LiH³⁺ at a bond length of 2: a moment bootstrap for the energy, and which identities to add

An electron moves around two fixed nuclei on the z axis: A, of charge 3, at z = −1, and B, of charge 1, at z = 1. Its distances are a from A and b from B. E is the ground-state energy. In atomic units, without the constant Coulomb energy between A and B,
  H = −∇²/2 + V, with V = −3/a − 1/b.
A large variational calculation gives E ≈ −5.00204 (computed), and the continuum starts at 0. The task is to prove a lower bound without a basis set.

Use the prolate spheroidal coordinates λ = (a + b)/2 and μ = (a − b)/2, and let p = λ² − μ², so that λ ≥ 1, −1 ≤ μ ≤ 1 and V = 2μ/p − 4λ/p. The lowest state is unique and has no nodes, so it is a function of λ and μ. With Δ = ∇²,
  |∇λ|² = (λ² − 1)/p, |∇μ|² = (1 − μ²)/p, ∇λ·∇μ = 0, Δλ = 2λ/p, Δμ = −2μ/p.

Let ψ be the lowest state, ⟨X⟩ the mean of X with weight |ψ|², and g = ∇ ln ψ. For any function f, ⟨f(H − E)⟩ = 0, which after integrating by parts reads
  ⟨f|g|²/2 + f(V − E) − Δf/4⟩ = 0.
For any vector field Y, integrating by parts gives
  ⟨Y·g + div Y/2⟩ = 0,
where div(h∇v) = ∇h·∇v + hΔv. Here Y and ∇f must stay bounded near the charges, have no jumps, and grow at most like a power, so that no boundary term is left. The bootstrap keeps a few of these identities, forgets that they come from a wave function, and allows any probability distribution of the configuration and of g that satisfies them. The bound is the lowest energy of any allowed distribution. An identity that this distribution already satisfies can't improve it alone. One that it violates may not either, if other distributions tie with it. To prove a bound, add the identities with multipliers, so that f and Y become sums. Completing the square in g gives
  ⟨f(V − E) − Δf/4 + div Y/2 − |Y|²/(2f)⟩ ≤ 0, provided that f ≥ 0.
So if the function in these brackets is nowhere negative with E₀ in place of E, then (E − E₀)⟨f⟩ ≥ 0, and E ≥ E₀. “Proved” means that this was verified rigorously for all configurations by Bernstein subdivision. Proved bounds are rounded down, and the gaps and their percentages come from the bounds and E as printed. Limits are for ε → 0⁺, and a vanishing probability can still add to a mean that is large there. The distributions are rounded, so they meet even the kept identities only to within about 3% of their terms.

Each round scans a list of 28 simple identities for single additions, taking each f with its matching Y. It also looks for groups, by adding all the identities up to some degree and, if they gain, dropping the least useful in turn. It sets aside additions that gain too little, are numerically doubtful, or would bring more than 6 new identities or 17 in all. Of the rest it keeps the one with the largest estimate of ln(old gap/new gap)/(n + 1), even if another has a better bound. Here n is the number of identities added, and the gap is to the computed E. Any other additions shown are picked afterwards, and only if their bounds are worse and don't nearly tie. The tests on the distributions also come afterwards, and play no part in the choice.

Start with (1) and (2):
  (1) f = 1: ⟨|g|²⟩/2 + 2⟨μ/p⟩ − 4⟨λ/p⟩ − E = 0.
  (2) Y = ∇λ: ⟨∇λ·g⟩ + ⟨λ/p⟩ = 0.
With f = 1 and Y = 6∇λ, E ≥ −18 is proved, which leaves a gap of 13 to the computed E.
The allowed distribution with the lowest energy is about this one (computed), which no wave function has:
  probability 1 at λ = 1/ε + 1, μ = 0 (far away, in the midplane), with g = −6∇λ
  probability 12ε at λ = 1, μ = ε − 1 (at A), with g = −6∇λ

Round 1. Some of the candidate identities, tested on this distribution with E = −18:
  (3) Y = μ∇μ: ⟨μ∇μ·g⟩ + ⟨1/p⟩/2 − 3⟨μ²/p⟩/2 = 0.
    Here the left side is 0 + 3.00 − 9.00 ≈ −6.00.
  (4) Y = ∇μ: ⟨∇μ·g⟩ − ⟨μ/p⟩ = 0.
    Here the left side is 0 + 6.00 ≈ 6.00.
  (5) f = μ: ⟨μ|g|²⟩/2 + ⟨μ/p⟩/2 − 4⟨λμ/p⟩ + 2⟨μ²/p⟩ − E⟨μ⟩ = 0.
    Here the left side is 0 − 3.0 + 24.0 + 12.0 + 0 ≈ 33.0.
  (6) Y = μ∇λ: ⟨μ∇λ·g⟩ + ⟨λμ/p⟩ = 0.
    Here the left side is 0 − 6.00 ≈ −6.00.
  (7) f = μ²: ⟨μ²|g|²⟩/2 − ⟨1/p⟩/2 + 3⟨μ²/p⟩/2 − 4⟨λμ²/p⟩ + 2⟨μ³/p⟩ − E⟨μ²⟩ = 0.
    Here the left side is 0 − 3.0 + 9.0 − 24.0 − 12.0 + 0 ≈ −30.0.
  (8) Y = μ²∇λ: ⟨μ²∇λ·g⟩ + ⟨λμ²/p⟩ = 0.
    Here the left side is 0 + 6.00 ≈ 6.00.
Adding identities to those kept so far would give (computed):
  (3): E ≥ −5.7
  (4): E ≥ −8.0
  (5) and (6): E ≥ −16.6
  (7) and (8): E ≥ −12.7
Keep (3). With f = 1 and Y = 3.3∇λ − 3μ∇μ, E ≥ −5.72 is proved, which leaves a gap of 0.72.
The allowed distribution with the lowest energy is about this one (computed), which no wave function has:
  probability 1 at λ = 1.164, μ = −0.86 (0.30 from A), with g = −3.3∇λ − 2.58∇μ

Round 2. Some of the candidate identities, tested on this distribution with E = −5.72:
  (4) as above.
    Here the left side is −1.09 + 1.40 ≈ 0.31.
  (5) as above.
    Here the left side is −3.91 − 0.70 + 6.51 + 2.40 − 4.92 ≈ −0.62.
  (6) as above.
    Here the left side is 1.64 − 1.63 ≈ 0.01.
  (9) f = λ: ⟨λ|g|²⟩/2 − ⟨λ/p⟩/2 − 4⟨λ²/p⟩ + 2⟨λμ/p⟩ − E⟨λ⟩ = 0.
    Here the left side is 5.30 − 0.95 − 8.81 − 3.25 + 6.66 ≈ −1.05.
  (10) Y = λ∇λ: ⟨λ∇λ·g⟩ + 3⟨λ²/p⟩/2 − ⟨1/p⟩/2 = 0.
    Here the left side is −2.22 + 3.30 − 0.81 ≈ 0.27.
Adding identities to those kept so far would give (computed):
  (4), (5) and (6): E ≥ −5.05
  (9) and (10): no gain (meaning under about 1% of what is left to gain)
  (4): E ≥ −5.20
Keep (4), (5) and (6). Leaving one of them out would give, for example (computed):
  (4) and (6) alone: E ≥ −5.20
  (4) and (5) alone: E ≥ −5.20
  (5) and (6) alone: E ≥ −5.47
With f = 1 − 0.755μ and Y = (3.05 − 2.3μ)∇λ + (2.28 − 2.57μ)∇μ, E ≥ −5.05 is proved, which leaves a gap of 0.048.
The allowed distribution with the lowest energy is about this one (computed), which no wave function has:
  probability 0.905 at λ = 1.177, μ = −0.85 (0.33 from A), with g = −3.05∇λ − 2.72∇μ
  probability 0.095 at λ = 1.177, μ = 0.83 (0.35 from B), with g = −3.06∇λ − 0.39∇μ

Round 3. Some of the candidate identities, tested on this distribution with E = −5.05:
  (9) as above.
    Here the left side is 4.82 − 0.88 − 8.32 − 2.47 + 5.94 ≈ −0.91.
  (10) as above.
    Here the left side is −2.08 + 3.12 − 0.75 ≈ 0.29.
  (7) as above.
    Here the left side is 2.95 − 0.75 + 1.62 − 5.09 − 1.52 + 3.63 ≈ 0.84.
  (8) as above.
    Here the left side is −1.27 + 1.27 ≈ 0.00.
  (11) Y = μ²∇μ: ⟨μ²∇μ·g⟩ + ⟨μ/p⟩ − 2⟨μ³/p⟩ = 0.
    Here the left side is −0.76 − 1.05 + 1.52 ≈ −0.29.
  (12) Y = λ∇μ: ⟨λ∇μ·g⟩ − ⟨λμ/p⟩ = 0.
    Here the left side is −1.23 + 1.23 ≈ 0.00.
Adding identities to those kept so far would give (computed):
  (9) and (10): E ≥ −5.048
  (7) and (8): E ≥ −5.035
  (11): E ≥ −5.033
  (12): no gain
Keep (11). With f = 1 − 0.59μ and Y = (3.04 − 1.8μ)∇λ + (2.39 − 2.17μ − 0.13μ²)∇μ, E ≥ −5.034 is proved, which leaves a gap of 0.032.
The allowed distribution with the lowest energy is about this one (computed), which no wave function has:
  probability 0.76 at λ = 1.18, μ = −0.7 (0.48 from A), with g = −3.04∇λ − 2.72∇μ
  probability 0.23 at λ = 1.177, μ = −1 (on the axis, 0.18 from A), with g = −3.04∇λ − 2.79∇μ
  probability 0.01 at λ = 1.17, μ = 0.956 (0.21 from B), with g = −3.03∇λ − 0.45∇μ

Round 4. Some of the candidate identities, tested on this distribution with E = −5.034:
  (9) as above.
    Here the left side is 4.97 − 0.86 − 8.12 − 2.75 + 5.94 ≈ −0.82.
  (10) as above.
    Here the left side is −2.04 + 3.04 − 0.73 ≈ 0.27.
  (13) Y = μ³∇μ: ⟨μ³∇μ·g⟩ + 3⟨μ²/p⟩/2 − 5⟨μ⁴/p⟩/2 = 0.
    Here the left side is 0.40 + 1.54 − 2.04 ≈ −0.10.
  (12) as above.
    Here the left side is −1.38 + 1.37 ≈ −0.01.
Adding identities to those kept so far would give (computed):
  (9) and (10): no gain
  (13): E ≥ −5.022
  (12): no gain
Keep (13). With f = 1 − 0.104μ and Y = (3.038 − 0.32μ)∇λ + (2.62 − 0.984μ − 0.57μ² − 0.2μ³)∇μ, E ≥ −5.023 is proved, which leaves a gap of 0.021.
The allowed distribution with the lowest energy is about this one (computed), which no wave function has:
  probability 0.64 at λ = 1.178, μ = −0.92 (0.26 from A), with g = −3.04∇λ − 2.92∇μ
  probability 0.36 at λ = 1.178, μ = −0.52 (0.66 from A), with g = −3.04∇λ − 2.85∇μ

Round 5. Some of the candidate identities, tested on this distribution with E = −5.023:
  (9) as above.
    Here the left side is 5.21 − 0.89 − 8.35 − 2.96 + 5.92 ≈ −1.07.
  (10) as above.
    Here the left side is −2.09 + 3.13 − 0.75 ≈ 0.29.
  (7) as above.
    Here the left side is 2.86 − 0.75 + 1.63 − 5.13 − 1.93 + 3.21 ≈ −0.11.
  (14) f = λ²: ⟨λ²|g|²⟩/2 + ⟨1/p⟩/2 − 3⟨λ²/p⟩/2 − 4⟨λ³/p⟩ + 2⟨λ²μ/p⟩ − E⟨λ²⟩ = 0.
    Here the left side is 6.14 + 0.75 − 3.13 − 9.84 − 3.48 + 6.97 ≈ −2.59.
  (12) as above.
    Here the left side is −1.41 + 1.48 ≈ 0.07.
  (8) as above.
    Here the left side is −1.28 + 1.28 ≈ 0.00.
  (15) f = λμ²: ⟨λμ²|g|²⟩/2 − ⟨λ/p⟩/2 + ⟨λμ²/p⟩ − 4⟨λ²μ²/p⟩ + 2⟨λμ³/p⟩ − E⟨λμ²⟩ = 0.
    Here the left side is 3.37 − 0.89 + 1.28 − 6.04 − 2.28 + 3.78 ≈ −0.78.
  (16) Y = λμ²∇λ: ⟨λμ²∇λ·g⟩ + 3⟨λ²μ²/p⟩/2 − ⟨μ²/p⟩/2 = 0.
    Here the left side is −1.51 + 2.26 − 0.54 ≈ 0.21.
Adding identities to those kept so far would give (computed):
  (9) and (10): E ≥ −5.0220
  (12): no gain
  (8): no gain
  (7), (8), (10) and (14): E ≥ −5.0039
  (15) and (16): E ≥ −5.0220
Keep (7), (8), (10) and (14). Leaving one of them out would give, for example (computed):
  (7), (10) and (14) alone: E ≥ −5.0063
  (8), (10) and (14) alone: E ≥ −5.0062
With f = 1 − 0.3048μ + 0.0083λ² − 0.219μ² and Y = (2.95238 + 0.1306λ − 0.93μ − 0.7μ²)∇λ + (2.605 − 1.5846μ − 0.942μ² − 0.08μ³)∇μ, E ≥ −5.00394 is proved, which leaves a gap of 0.0019.
One more round was tried, but did not end in a better proved bound.

With 12 identities, the gap is 0.015% of the first one, and 0.038% of the binding energy.